Γ₈⊗(e + t₂) Jahn–Teller model: third level of a sector

An electronic quartet is coupled to five degenerate vibrations aᵢ through Hermitian 4×4 matrices with ΓᵢΓₖ + ΓₖΓᵢ = 2δᵢₖ. Their number of quanta, N = Σaᵢ†aᵢ, has no cut-off, and in units of one quantum
H = N + 0.2ΣᵢΓᵢ(aᵢ + aᵢ†).
Enclose the third-lowest eigenvalue E among the states that H connects to a state with no quanta.

Bounds are rounded outwards (lower ones down, upper ones up). Gaps and percentage errors come from the printed numbers.

With A = ΣΓᵢaᵢ, anticommutation gives AA† + A†A = 2N + 5. So repeated A† generates a chain from N = 0, along which A†A takes the values 0, 5, 2, 7, 4, …. In this chain d(n) = ⟨n|H|n⟩ and β(n) = ⟨n−1|H|n⟩², counting sites from 0.
d(2j) = 2j, β(2j) = 0.04(2j).
d(2j+1) = 2j + 1, β(2j+1) = 0.04(2j+5).
Thus d = 0, 1, 2, 3, 4, 5, 6, 7, … and β = 0, 0.2, 0.08, 0.28, 0.16, 0.36, 0.24, 0.44, ….

For any weight q > 0, a link can lower the energy by at most qψ(n)² + (β/q)ψ(n−1)², by a completed square. So H ≥ diag R, with R(n) = d(n) − q(n) − β(n+1)/q(n+1) and q(0) = 0. For the tail, q(2j) = 0.4(2j) and q(2j+1) = 0.125(2j+5) give
R(2j) = 2j − 0.4(2j) − 0.32 = 1.2j − 0.32,
R(2j+1) = 2j + 1 − 0.125(2j+5) − 0.1 = 1.75j + 0.275.
Beyond site 5, R(n) ≥ R(6) = 3.28 ≥ x = 1.847, so there the pivots of H − x, eliminated inwards by p(n) = d(n) − x − β(n+1)/p(n+1), are at least q(n). From q(6) = 2.4, rounding down:
p(5): 3.153 − 0.24/2.4 → 3.053
p(4): 2.153 − 0.36/3.053 → 2.035
p(3): 1.153 − 0.16/2.035 → 1.074
p(2): 0.153 − 0.28/1.074 → −0.108
p(1): −0.847 + 0.08/0.108 → −0.107
p(0): −1.847 + 0.2/0.107 → 0.022
With two negative pivots, Sylvester's law of inertia allows at most two levels below x, so E ≥ 1.847.

Cutting the chain after site 5 can only raise each level (Ritz). At x = 1.849, rounding up:
p(5): 3.151 → 3.151
p(4): 2.151 − 0.36/3.151 → 2.037
p(3): 1.151 − 0.16/2.037 → 1.073
p(2): 0.151 − 0.28/1.073 → −0.109
p(1): −0.849 + 0.08/0.109 → −0.115
p(0): −1.849 + 0.2/0.115 → −0.109
Three are negative, so E < 1.849.

Likewise, with more digits and enough sites to converge, for levels 1 to 4:
level | uncoupled | lower | upper
1 | 0 | −0.1759 | −0.1758
2 | 1 | 1.0809 | 1.0810
3 | 2 | 1.8474 | 1.8475
4 | 3 | 3.0600 | 3.0601
Levels 2 and 3 stay at least 0.766 apart.

Levels 2 to 4 have the mean spacing D ≈ 0.990. Each row is a separate certificate, whose pivots keep more digits than the worked ones.
last site kept | lower (pivots) | upper (chain cut there) | gap/D | time
2 | 1.79 | 2.09 | 0.30 | 3 ms
3 | 1.843 | 1.861 | 0.018 | 3 ms
4 | 1.8459 | 1.8483 | 0.0024 | 4 ms
5 | 1.847483 | 1.847509 | 2.6e-5 | 3 ms
6 | 1.8474928 | 1.8474941 | 1.3e-6 | 3 ms
7 | 1.8474937672 | 1.8474937734 | 6.3e-9 | 4 ms

The uncertified eigenvector's largest weights are 71% on site 2, 17% on site 3 and 10% on site 1, with ⟨N⟩ ≈ 2.07. Second-order perturbation theory about site 2 gives 2 + 0.08/1 − 0.28/1 ≈ 1.800, which is too low by 4.8% of D.